Closed-form bounds for an octagonal prism in the Hubbard model

The 16 sites have one orbital each, and the 24 bonds are 1–2–…–8, 9–10–…–16, 1–8, 1–9, 2–10, 3–11, 4–12, 5–13, 6–14, 7–15, 8–16 and 9–16. The Hamiltonian is H = −t Σ hᵢⱼ + U Σ nᵢ↑nᵢ↓, where hᵢⱼ = Σσ (c†ᵢσ cⱼσ + h.c.) hops along a bond. Here t = 1 and U = 12, so energies are in units of t.

We bracket E₀, the lowest energy of this finite lattice model with 16 electrons, from the bond graph and its spectrum. Working figures are rounded, while bounds come from interval arithmetic.

Bounds are rounded outwards (lower ones down, upper ones up), and working figures to the nearest. Gaps and percentages come from the printed bounds.

The graph is bipartite, with the eight sites 1, 3, 5, 7, 10, 12, 14 and 16 on one sublattice and eight on the other, so by Lieb's theorem the ground state has spin 0. Its adjacency matrix A has no zero eigenvalues, and the eigenvalues are ±x, where y = x² solves y⁸ − 24y⁷ + 212y⁶ − 856y⁵ + 1630y⁴ − 1544y³ + 708y² − 136y + 9 = 0. So x = 3, 2.41421 (twice), 1 (three times) and 0.41421 (twice). Dropping the repulsion gives E₀ ≥ −2Σx ≥ −23.314.

At half filling the repulsion equals 6Σ(nᵢ − 1)². Give each site all of its repulsion and half of each hop. Its d neighbours act as one orbital with hopping √d/2, so that star's lowest energy is 3 − √(9 + d). With 16 of degree 3, E₀ ≥ −16×0.4642 = −7.4272.

Langer and Mattis's bound splits H − 48 by spin, into two copies of Tσ + 3Σsᵢ(nᵢσ − ½), where Tσ is one spin's hopping and sᵢ = 2nᵢ,−σ − 1 = ±1 is conserved. With s the diagonal matrix of those signs, each is at least −½tr√(A² + 9 − 3(As + sA)). Changing sign on one sublattice reverses only the last term, so by concavity it can be dropped:
E₀ ≥ 48 − tr√(A² + 9) ≈ 48 − 2(4.24264 + 2×3.85077 + 3×3.16228 + 2×3.02846) = −6.97588, and the certified bound is E₀ ≥ −6.976.

Counting closed walks avoids the eigenvalues. From tr A² = 48, Jensen's inequality gives E₀ ≥ 48 − 16√(3 + 9) ≥ −7.426. The graph has 24 bonds, 48 two-bond paths, 96 three-bond paths, 16 three-armed stars, eight 4-cycles, 32 tailed 4-cycles and eight 6-cycles, so tr A⁴ = 2×24 + 4×48 + 8×8 = 304 and tr A⁶ = 2×24 + 12×48 + 6×96 + 12×16 + 48×8 + 12×32 + 12×8 = 2256. The Gauss rule with these moments of y = x² has nodes at the roots of 5y² − 42y + 31, 0.818 and 7.582, with weights 10.838 and 5.162. It can only overestimate √(y + 9), whose fourth derivative is negative, so E₀ ≥ −6.980, which recovers 99% of the 0.450 that Jensen lost.

For upper bounds, let the two spins fill the negative levels of −A with opposite staggered potentials ±Δ. At Δ = 5.8, with ω = √(x² + Δ²), each eigenvalue ±x contributes −x²/ω to the hopping energy and Δ/ω to the total staggered moment.

x | eigenvalues | ω | x²/ω | Δ/ω
3.00000 | 2 | 6.52993 | 1.37827 | 0.88822
2.41421 | 4 | 6.28239 | 0.92774 | 0.92322
1.00000 | 6 | 5.88558 | 0.16991 | 0.98546
0.41421 | 4 | 5.81477 | 0.02951 | 0.99746

The hopping energy is −7.60500, and the moment per site is m = 0.960745. Each site's double occupancy is (1 − mᵢ²)/4, and uneven moments only lower the total, so this spin-density wave's repulsion is at most 48(1 − m²) ≈ 3.69451, and E₀ ≤ −3.910.

A product of singlets puts the two-electron ground state on 1–9, 2–10, 3–11, 4–12, 5–13, 6–14, 7–15 and 8–16 (6 − √40 = −0.3246 each). The other 16 bonds average to zero, so E₀ ≤ −2.596.

With the spin-density wave, −6.976 ≤ E₀ ≤ −3.910, a gap of 78% of that state's binding energy from separate sites. The ground state is also a trial state at any other U′, with energy E₀ + (U′ − 12)D, where D = Σ⟨nᵢ↑nᵢ↓⟩. Langer and Mattis's bound is −12.247 at U′ = 5 and −2.308 at U′ = 41, so (−2.308 + 3.910)/29 ≤ D ≤ (−3.910 + 12.247)/7. The mean double occupancy D/16 therefore lies between 0.003 and 0.075.